Seven quantum particles joined as a network of 11 bonds: bounds from springs

Seven distinguishable particles of mass 1 move in the two-dimensional continuum at zero total momentum. They are bonded along 12, 15, 16, 23, 25, 34, 36, 46, 47, 56, 67, and H = Σpᵢ²/2mᵢ + Σ_bonds v(r), with ħ = 1. Bound the ground-state energy E for v = ln r and v = r⁴.

Bounds are rounded outwards (lower ones down, upper ones up), and the constants in their formulas in the safe direction; error margins can move even an exact value by one in its last digit. Percentages come from the printed numbers.

If the kinetic energy is at least Σap², with each p conjugate to its bond, then E is at least the sum of the lowest levels e(a) of ap² + v. The naive split divides each particle's 1/2m equally among its bonds. Any springs kr²/2 on the bonds give a split that wastes nothing: if their ground state has ⟨r²⟩ = D on a bond, then a = kD²/2 and p = Σₗ⟨rₗ·r⟩pₗ/⟨r²⟩ (optimized Hall–Post). In the tables D, a and e are rounded down in turn, and sums count each bond of a row. For k = 1 the normal modes' z = ω² solve (z − 4)(z⁵ − 18z⁴ + 122z³ − 386z² + 562z − 294) = 0, and are 1.19, 2.43, 3.60, 4, 4.49, 6.29, so Σω = ΣD ≈ 11.17.
bonds | naive a | D | a
12, 25 | 1/6 + 1/6 = 1/3 | 1.02203 | 0.52227
15 | 1/6 + 1/6 = 1/3 | 0.99999 | 0.49999
16, 56 | 1/6 + 1/10 = 4/15 | 0.97889 | 0.47911
23 | 1/6 + 1/6 = 1/3 | 1.07489 | 0.57769
34 | 1/6 + 1/6 = 1/3 | 1.04404 | 0.54500
36 | 1/6 + 1/10 = 4/15 | 0.95206 | 0.45320
46 | 1/6 + 1/10 = 4/15 | 0.94531 | 0.44680
47 | 1/6 + 1/4 = 5/12 | 1.09983 | 0.60481
67 | 1/10 + 1/4 = 7/20 | 1.05606 | 0.55763

For v = ln r, scaling gives e(a) ≥ 0.526508 + (ln a)/2. The best springs obey k ∝ 1/D, solved by iteration (0.06 s) and rounded.
bond | naive e | e at k = 1 | tuned k | D | a | e
12 (×2) | −0.0228 | 0.20172 | 0.91 | 1.06736 | 0.51836 | 0.19796
15 | −0.0228 | 0.17992 | 0.95 | 1.02868 | 0.50263 | 0.18255
16 (×2) | −0.1344 | 0.15859 | 0.97 | 1.00150 | 0.48645 | 0.16619
23 | −0.0228 | 0.25214 | 0.85 | 1.14174 | 0.55401 | 0.23122
34 | −0.0228 | 0.22302 | 0.89 | 1.09232 | 0.53095 | 0.20996
36 | −0.1344 | 0.13079 | 1 | 0.97616 | 0.47644 | 0.15580
46 | −0.1344 | 0.12368 | 1 | 0.97403 | 0.47436 | 0.15361
47 | 0.0887 | 0.27508 | 0.82 | 1.19084 | 0.58142 | 0.25536
67 | 0.0015 | 0.23447 | 0.86 | 1.13002 | 0.54908 | 0.22675
Summing over bonds gives E ≥ −0.5614 (naive), 2.13972 (k = 1) and 2.14355 (tuned k). Parabolas α + 1.06 kr²/2 that touch v lie above it, so envelope theory gives Σα + Σω ≤ −5.3558 + 10.7040 × √1.06, and E ≤ 5.6647. A Gaussian with variances sD has ⟨H⟩ ≤ 2.6760/s + 5.5 ln s + 0.95214, so E ≤ 2.4899 at s = 0.487. Write it as exp(−ρ²/4s). Any function of this hyperradius ρ sees at most −0.89200∇² + 11 ln ρ − 12.243 in 12 dimensions, the operator that reproduces those terms, so E ≤ 2.4159.
Thus 2.14355 ≤ E ≤ 2.4159. Relative to ⟨T⟩ = 5.5, the three splits fall short by 54%, 5.0% and 5.0%, and the envelope misses by 59%. Tuning the springs closes 1% of the gap left at k = 1.

For v = r⁴, scaling gives e(a) ≥ 2.34482 a^(2/3). The best springs obey k ∝ D, solved by iteration (0.06 s) and rounded.
bond | naive e | e at k = 1 | tuned k | D | a | e
12 (×2) | 1.127 | 1.52068 | 0.95 | 1.05092 | 0.52460 | 1.52520
15 | 1.127 | 1.47712 | 0.93 | 1.03556 | 0.49865 | 1.47448
16 (×2) | 0.971 | 1.43570 | 0.92 | 1.01754 | 0.47627 | 1.43002
23 | 1.127 | 1.62644 | 0.98 | 1.09710 | 0.58977 | 1.64904
34 | 1.127 | 1.56449 | 0.96 | 1.07529 | 0.55499 | 1.58355
36 | 0.971 | 1.38346 | 0.89 | 0.99279 | 0.43860 | 1.35359
46 | 0.971 | 1.37041 | 0.88 | 0.98505 | 0.42694 | 1.32949
47 | 1.308 | 1.67695 | 1 | 1.11282 | 0.61918 | 1.70341
67 | 1.164 | 1.58857 | 0.97 | 1.07693 | 0.56249 | 1.59778
Summing over bonds gives E ≥ 11.991 (naive), 16.60020 (k = 1) and 16.60178 (tuned k). Parabolas α + 2.71 kr²/2 that touch v lie below it, so envelope theory gives Σα + Σω ≥ −4.477 + 10.847 × √2.71, and E ≥ 13.379. A Gaussian with variances sD has ⟨H⟩ ≤ 2.7119/s + 96.529 s², so E ≤ 16.860 at s = 0.241. Functions of its hyperradius see at most −0.90397∇² + 0.57458 ρ⁴ in 12 dimensions, so E ≤ 16.781.
Thus 16.60178 ≤ E ≤ 16.781. Relative to the best upper bound, the three splits fall short by 29%, 1.1% and 1.1%, and the envelope misses by 20%. Tuning the springs closes under 1% of the gap left at k = 1.